Energy bounds for the spin-½ XXZ chain with bonds from the substitution A → ABBB, B → AA

An infinite chain has spins Sₙ of length ½ (ħ = 1). A bond of type A adds 0.5 (SˣₙSˣₙ₊₁ + SʸₙSʸₙ₊₁) + 0.25 SᶻₙSᶻₙ₊₁ to H, and one of type B adds SˣₙSˣₙ₊₁ + SʸₙSʸₙ₊₁ + 0.5 SᶻₙSᶻₙ₊₁. The letters are those of the infinite word that A → ABBB, B → AA generates. Bound the ground-state energy per site, e.

Bounds are rounded outwards (lower ones down, upper ones up). Gaps come from the printed bounds.

The word begins ABBBAAAAAAABBBABBBABBBAB. The letter counts transform by [[1, 2], [3, 0]], with leading eigenvalue 3, so A and B have frequencies 1/2 and 1/2. Counting longer words in the substituted ones gives theirs likewise. Share each term equally among the windows of three spins that hold it. H is the sum of the windows' operators, so e is at least the mean of their lowest levels.

bonds | frequency | operator | lowest level
AA | 1/3 | 0.25 (Sˣ₁Sˣ₂ + Sʸ₁Sʸ₂) + 0.125 Sᶻ₁Sᶻ₂ + 0.25 (Sˣ₂Sˣ₃ + Sʸ₂Sʸ₃) + 0.125 Sᶻ₂Sᶻ₃ | −(1 + √33)/32 ≈ −0.2108
AB | 1/6 | 0.25 (Sˣ₁Sˣ₂ + Sʸ₁Sʸ₂) + 0.125 Sᶻ₁Sᶻ₂ + 0.5 (Sˣ₂Sˣ₃ + Sʸ₂Sʸ₃) + 0.25 Sᶻ₂Sᶻ₃ | −0.3390
BA | 1/6 | 0.5 (Sˣ₁Sˣ₂ + Sʸ₁Sʸ₂) + 0.25 Sᶻ₁Sᶻ₂ + 0.25 (Sˣ₂Sˣ₃ + Sʸ₂Sʸ₃) + 0.125 Sᶻ₂Sᶻ₃ | −0.3390
BB | 1/3 | 0.5 (Sˣ₁Sˣ₂ + Sʸ₁Sʸ₂) + 0.25 Sᶻ₁Sᶻ₂ + 0.5 (Sˣ₂Sˣ₃ + Sʸ₂Sʸ₃) + 0.25 Sᶻ₂Sᶻ₃ | −(1 + √33)/16 ≈ −0.4215

So e ≥ −0.3238.

On four spins equal shares give −0.3416. Shares may depend on the word, if they still add up along the chain. These optimized and rounded ones do better:

bonds | frequency | operator | lowest level
AAA | 5/18 | 0.1 (Sˣ₁Sˣ₂ + Sʸ₁Sʸ₂) + 0.05 Sᶻ₁Sᶻ₂ + 0.3 (Sˣ₂Sˣ₃ + Sʸ₂Sʸ₃) + 0.15 Sᶻ₂Sᶻ₃ + 0.1 (Sˣ₃Sˣ₄ + Sʸ₃Sʸ₄) + 0.05 Sᶻ₃Sᶻ₄ | −0.2165
AAB | 1/18 | 0.1 (Sˣ₁Sˣ₂ + Sʸ₁Sʸ₂) + 0.05 Sᶻ₁Sᶻ₂ + 0.4 (Sˣ₂Sˣ₃ + Sʸ₂Sʸ₃) + 0.2 Sᶻ₂Sᶻ₃ + 0.35 (Sˣ₃Sˣ₄ + Sʸ₃Sʸ₄) + 0.15 Sᶻ₃Sᶻ₄ | −(2 + √149)/40 ≈ −0.3552
ABB | 1/6 | 0.35 (Sˣ₂Sˣ₃ + Sʸ₂Sʸ₃) + 0.2 Sᶻ₂Sᶻ₃ + 0.3 (Sˣ₃Sˣ₄ + Sʸ₃Sʸ₄) + 0.15 Sᶻ₃Sᶻ₄ | −0.2794
BAA | 1/18 | 0.35 (Sˣ₁Sˣ₂ + Sʸ₁Sʸ₂) + 0.15 Sᶻ₁Sᶻ₂ + 0.4 (Sˣ₂Sˣ₃ + Sʸ₂Sʸ₃) + 0.2 Sᶻ₂Sᶻ₃ + 0.1 (Sˣ₃Sˣ₄ + Sʸ₃Sʸ₄) + 0.05 Sᶻ₃Sᶻ₄ | −(2 + √149)/40 ≈ −0.3552
BAB | 1/9 | 0.35 (Sˣ₁Sˣ₂ + Sʸ₁Sʸ₂) + 0.15 Sᶻ₁Sᶻ₂ + 0.5 (Sˣ₂Sˣ₃ + Sʸ₂Sʸ₃) + 0.25 Sᶻ₂Sᶻ₃ + 0.35 (Sˣ₃Sˣ₄ + Sʸ₃Sʸ₄) + 0.15 Sᶻ₃Sᶻ₄ | −0.5062
BBA | 1/6 | 0.3 (Sˣ₁Sˣ₂ + Sʸ₁Sʸ₂) + 0.15 Sᶻ₁Sᶻ₂ + 0.35 (Sˣ₂Sˣ₃ + Sʸ₂Sʸ₃) + 0.2 Sᶻ₂Sᶻ₃ | −0.2794
BBB | 1/6 | 0.3 (Sˣ₁Sˣ₂ + Sʸ₁Sʸ₂) + 0.15 Sᶻ₁Sᶻ₂ + 0.4 (Sˣ₂Sˣ₃ + Sʸ₂Sʸ₃) + 0.2 Sᶻ₂Sᶻ₃ + 0.3 (Sˣ₃Sˣ₄ + Sʸ₃Sʸ₄) + 0.15 Sᶻ₃Sᶻ₄ | −0.4330

So e ≥ −0.3212.

From above, cut the chain into blocks in symmetrized ground states, so that cut bonds average to zero. For example, open blocks have ground energies −0.313 for A, −0.625 for B, −0.678 for AAA, −0.972 for AAB, −1.082 for ABB, −1.275 for BAB and −1.356 for BBB. Optimized cuts give e ≤ −0.260 for blocks of up to 2 spins, −0.280 for 4, −0.284 for 6, −0.286 for 8, −0.288 for 10, −0.288 for 12 and −0.289 for 14. With up to six, the main blocks are BBB (67% of the spins) and AAAAA (33%). After 6 substitutions A and B become blocks of 862 and 596 spins that tile the chain with the frequencies of A and B. On them, matrix-product states of bond dimension 16 have energies of at most −245.17 and −180.90, so the mean energy over the mean length gives e ≤ −0.2922.

In the optimized lower bounds below, each window may pass to the next any operator on their common spins, which can beat the shares printed above. A gap is the distance to −0.2922, as a fraction of |e| ≈ 0.2922.

spins | words | equal shares | gap | optimized | gap | time
3 | 4 | −0.3238 | 11% | −0.3238 | 11% | 0.1 s
4 | 7 | −0.3416 | 17% | −0.320 | 9.5% | 0.5 s
5 | 9 | −0.312 | 6.8% | −0.3011 | 3.0% | 1 s
6 | 11 | −0.319 | 9.2% | −0.3008 | 2.9% | 3 s

Hence −0.3008 ≤ e ≤ −0.2922. The lower bound comes from the optimized windows of six spins in this table, by a separate certificate that is not printed.